Certifying the spin gap of a C₁₂H₁₂ hydrocarbon with one square in the Hubbard model

The molecule is C₁₂H₁₂, with the SMILES C=CC(C=C)=CC1=CC(C=C)=C1. Its 12 carbons, numbered in that order, have one π orbital each, and the 12 bonds are 1–2–3–4–5, 6–7–8–9–10–11, 3–6, 7–12 and 9–12. The Hamiltonian is H = −t Σ hᵢⱼ + U Σ nᵢ↑nᵢ↓, where hᵢⱼ = Σσ (c†ᵢσ cⱼσ + h.c.) hops along a bond. Here t = 1 and U = 3, so energies are in units of t.

For 12 π electrons in this finite lattice model, E(S) is the lowest energy with total spin S. Which spin lies lowest, and by how much?

Bounds are rounded outwards (lower ones down, upper ones up). Gaps and ratios come from the rounded numbers.

The Hückel levels are ±2.319, ±1.916, ±1.249, ±1, ±0.624 and 0 (twice), so 12 free electrons leave an open shell, with two in the two orbitals at 0. That level is spanned by |1⟩ − |3⟩ + |5⟩ + |7⟩ − |9⟩ + |11⟩ and |8⟩ − |12⟩, which share no atom. Atoms 1, 3, 5, 7, 9 and 11 form one sublattice, against six in the other, so Lieb's theorem gives S = 0, but not the size of the gap. The table has the first four of the seven possible spins.

S | multiplets | free electrons | E(S) ≤ (Lanczos vector)
0 | 226,512 | −14.22 | −7.916
1 | 382,239 | −14.22 | −7.780
2 | 196,625 | −12.97 | −7.107
3 | 44,044 | −10.97 | −6.084

The trial states suggest Δ = E(1) − E(0) ≈ 0.136, but a positive lower bound on Δ needs a lower bound on E(1) above −7.916. We minimize ⟨H⟩ over moments for which ⟨A†B⟩ is a positive semidefinite matrix, and verify the dual solution in interval arithmetic. The sector enters as ⟨A†Z⟩ = 0 for Z = Σnᵢ − 12 and the total Sᶻ − S and S⁺, which annihilate a multiplet's top state. Moments are averaged over particle–hole conjugation and the four permutations of the atoms that preserve H. Rung 0 draws A and B from 1, cᵢσ, nᵢ, nᵢ↑nᵢ↓, cᵢ↑cᵢ↓ and the spins Sᵢ, and each later rung adds a family, all together with adjoints, spin-rotated images and i ↔ j.

rung | added | moments | seconds | E(0) ≥ | E(1) ≥ | Δ ≥ | Δ ≤
0 | – | 190 and 335 | 0.5 | −14.217 | −14.217 | −6.301 | 6.437
1 | nᵢ↓cᵢ↑ on the 12 atoms | 246 and 452 | 0.5 | −8.856 | −8.578 | −0.662 | 1.076
2 | Sᶻᵢcⱼ↑ + S⁻ᵢcⱼ↓ on the 12 bonds | 427 and 842 | 1.6 | −8.300 | −8.130 | −0.214 | 0.520
3 | Sᶻᵢcₖ↑ + S⁻ᵢcₖ↓ on the 13 pairs i, k two bonds apart | 730 and 1488 | 5.6 | −8.106 | −8.007 | −0.091 | 0.326
4 | c†ᵢσ cⱼσ′ and cᵢσ cⱼσ′ on the 12 bonds | 936 and 1960 | 11 | −8.097 | −7.996 | −0.080 | 0.317
5 | nᵢcⱼ↑ on the 12 bonds | 1287 and 2701 | 27 | −8.087 | −7.979 | −0.063 | 0.307
6 | c†ⱼ↓cᵢ↑cᵢ↓ on the 12 bonds | 1732 and 3627 | 47 | −8.052 | −7.932 | −0.016 | 0.272

No rung proves Δ > 0: the last leaves 0.152 between the bounds on E(1), which is 1.1 times the expected gap. The differences of each rung's two lower bounds, 0.278, 0.170, 0.099, 0.101, 0.108 and 0.120 from rung 1 on, are only estimates. At rung 4, a rotation-invariant mixture with only ⟨S²⟩ ≥ 2 has 936 moments and gives E(1) ≥ −8.095, a loss of 0.099. Keeping Sᶻ = 1 but dropping the condition on S⁺ gives −7.998, a loss of 0.002.

Some uncertified moments at rung 6, beside the symmetry-averaged trial states', are:

moment | S = 0, optimum | S = 0, trial | S = 1, optimum | S = 1, trial
⟨Sᶻ₁⟩ | 0.000 | 0.000 | 0.123 | 0.142
⟨Sᶻ₂⟩ | 0.000 | 0.000 | −0.037 | −0.060
⟨Sᶻ₃⟩ | 0.000 | 0.000 | 0.102 | 0.140
⟨Sᶻ₆⟩ | 0.000 | 0.000 | −0.001 | −0.039
⟨Sᶻ₇⟩ | 0.000 | 0.000 | 0.059 | 0.085
⟨Sᶻ₈⟩ | 0.000 | 0.000 | 0.260 | 0.261
⟨Sᶻ₉⟩ | 0.000 | 0.000 | 0.051 | 0.063
⟨Sᶻ₁₀⟩ | 0.000 | 0.000 | −0.012 | −0.027
⟨h₁₂⟩ | 1.396 | 1.445 | 1.372 | 1.404
⟨h₂₃⟩ | 0.839 | 0.789 | 0.863 | 0.838
⟨h₃₆⟩ | 1.107 | 1.139 | 1.025 | 1.006
⟨h₆₇⟩ | 1.034 | 0.991 | 1.091 | 1.123
⟨h₇₈⟩ | 0.813 | 0.809 | 0.797 | 0.772
⟨h₈₉⟩ | 0.877 | 0.865 | 0.878 | 0.904
⟨h₉,₁₀⟩ | 0.864 | 0.830 | 0.897 | 0.836
⟨h₁₀,₁₁⟩ | 1.387 | 1.419 | 1.336 | 1.412
electrons per orbital at −1.000 | 1.798 | 1.804 | 1.794 | 1.798
electrons per orbital at −0.624 | 1.710 | 1.715 | 1.664 | 1.710
electrons per orbital at 0.000 | 1.000 | 1.000 | 1.000 | 1.000
electrons per orbital at 0.624 | 0.290 | 0.285 | 0.336 | 0.290

For other values of U the first rungs give these lower bounds on Δ.

U | E(0) ≤ | E(1) ≤ | difference | rung 1 | rung 2 | rung 3 | rung 4
1 | −11.635 | −11.611 | 0.024 | −0.147 | −0.058 | −0.024 | −0.020
2 | −9.548 | −9.469 | 0.079 | −0.430 | −0.146 | −0.065 | −0.056
4 | −6.665 | −6.490 | 0.175 | −0.803 | −0.257 | −0.097 | −0.087
8 | −3.909 | −3.733 | 0.176 | −0.836 | −0.270 | −0.048 | −0.046
16 | −2.066 | −1.960 | 0.106 | −0.559 | −0.175 | −0.002 | −0.002